He⁺ in a spherical cavity with a harmonic potential: local-energy bounds

In atomic units, H = −½∇² − 2/r + 0.125r² acts in the 3D continuum region r < 3, with ψ = 0 at r = 3. Bound E, the lowest level with ℓ = 2, from both sides. Levels are counted within that sector.

Bounds, including intermediate ones, are rounded outwards (lower ones down, upper ones up). Gaps and shortfalls come from the printed numbers.

The term 0.125r² is at least 0. Removing the wall at r = 3 lowers every level, to the Coulomb level n = 2 + 1 = 3, so E ≥ −2²/(2·3²) ≥ −0.2223. A share 0.35 of the kinetic energy holds −2/r above its level n = 3, −(2/9)/0.35. The other 0.65 sees the empty cavity, whose lowest level exceeds 1.845, so E ≥ 0.65·1.845 − (2/9)/0.35 ≥ 0.5643. The tangent 2/r ≤ (51/32)/r² + 32/51 turns the empty cavity's Bessel order 5/2 into 7/4. That function's first positive zero exceeds 4.816, so E ≥ 4.816²/18 − 32/51 ≥ 0.6610.

Put r = 3x and write the radial function as r² f(x). On 0 < x < 1,
  Hf = [−4x f″ − 24f′ − (48 − 81x³)f]/(72x).
The boundary condition is f(1) = 0. If f > 0 inside, E lies between the extremes of the local energy e = Hf/f (Barta). For e to stay finite, f needs f′(0) = −2f(0) (the cusp) and f″(1) = −6f′(1).

Degree 3 allows:
  f = (1 − x)(5 − 5x + x²) = 5 − 10x + 6x² − x³,
  f′ = −10 + 12x − 3x²,
  f″ = 12 − 6x,
  72x·Hf = 144x − 192x² + 453x³ − 810x⁴ + 486x⁵ − 81x⁶,
  e = (48 − 16x + 135x² − 135x³ + 27x⁴)/(120 − 120x + 24x²).
Expand both polynomials in x^j(1 − x)^(4 − j):
j | numerator | denominator | ratio
0 | 48 | 120 | 0.40
1 | 176 | 360 | 0.49
2 | 375 | 384 | 0.98
3 | 279 | 168 | 1.66
4 | 59 | 24 | 2.46
The denominators are positive, so f has no other zero and e is a weighted mean of the ratios. Rows 0 and 4 prove 0.40 ≤ E ≤ 2.46.

Degree 5 does better:
  f = (1 − x)(9 − 9x − 7x² + 12x³ − 4x⁴) = 9 − 18x + 2x² + 19x³ − 16x⁴ + 4x⁵,
  f′ = −18 + 4x + 57x² − 64x³ + 20x⁴,
  f″ = 4 + 114x − 192x² + 80x³,
  72x·Hf = 752x − 1920x² + 2121x³ − 1490x⁴ − 30x⁵ + 1539x⁶ − 1296x⁷ + 324x⁸,
  e = (752 − 1168x + 953x² − 537x³ − 567x⁴ + 972x⁵ − 324x⁶)/(648 − 648x − 504x² + 864x³ − 288x⁴).
Expand both polynomials in x^j(1 − x)^(6 − j):
j | numerator | denominator | ratio
0 | 752 | 648 | 1.160
1 | 3344 | 3240 | 1.032
2 | 6393 | 5976 | 1.070
3 | 6635 | 5328 | 1.245
4 | 3140 | 2520 | 1.246
5 | 711 | 648 | 1.097
6 | 81 | 72 | 1.125
Rows 1 and 4, rounded outwards, prove 1.032 ≤ E ≤ 1.247. Subdivision sharpens that to 1.091 ≤ E ≤ 1.182, with e least near x = 0.23.

The next level in the sector is Δ ≈ 2.47 higher. Polynomials fitted to flatten e about a numerical solution's energy, checked exactly, give:
degree | lower | upper | gap/Δ | seconds
5 | 1.113 | 1.198 | 0.034 | 0.006
7 | 1.1505 | 1.1581 | 0.0031 | 0.01
9 | 1.15426 | 1.15470 | 1.8e-4 | 0.01
11 | 1.154477 | 1.154494 | 6.9e-6 | 0.02
14 | 1.154485602 | 1.154485618 | 6.5e-9 | 0.03

At E ≈ 1.1545 the eigenfunction's series begins 1 − 2x + 0.230x² + 1.62x³ − 0.109x⁴ − 1.46x⁵, and f/9 begins 1 − 2x + 0.222x² + 2.11x³ − 1.78x⁴ + 0.444x⁵. The printed f of degree 5 has ⟨r⟩ ≈ 1.780, against 1.773 for the eigenfunction (both uncertified). Its bounds are 0.037 Δ apart, while its mean energy is only 8.3e-5 Δ above E (from unrounded values). The comparison bounds fall short of the best upper bound by 0.56 Δ (free atom), 0.24 Δ (shared kinetic energy) and 0.20 Δ (inverse-square tangent).

The sector's lowest level of H + gr² is concave in g, with slope ⟨r²⟩. Local-energy bounds put it above 1.18779 at g = 0.01, above 1.12098 at g = −0.01 and below 1.15449 at g = 0. The two chords give 3.330 ≤ ⟨r²⟩ ≤ 3.351.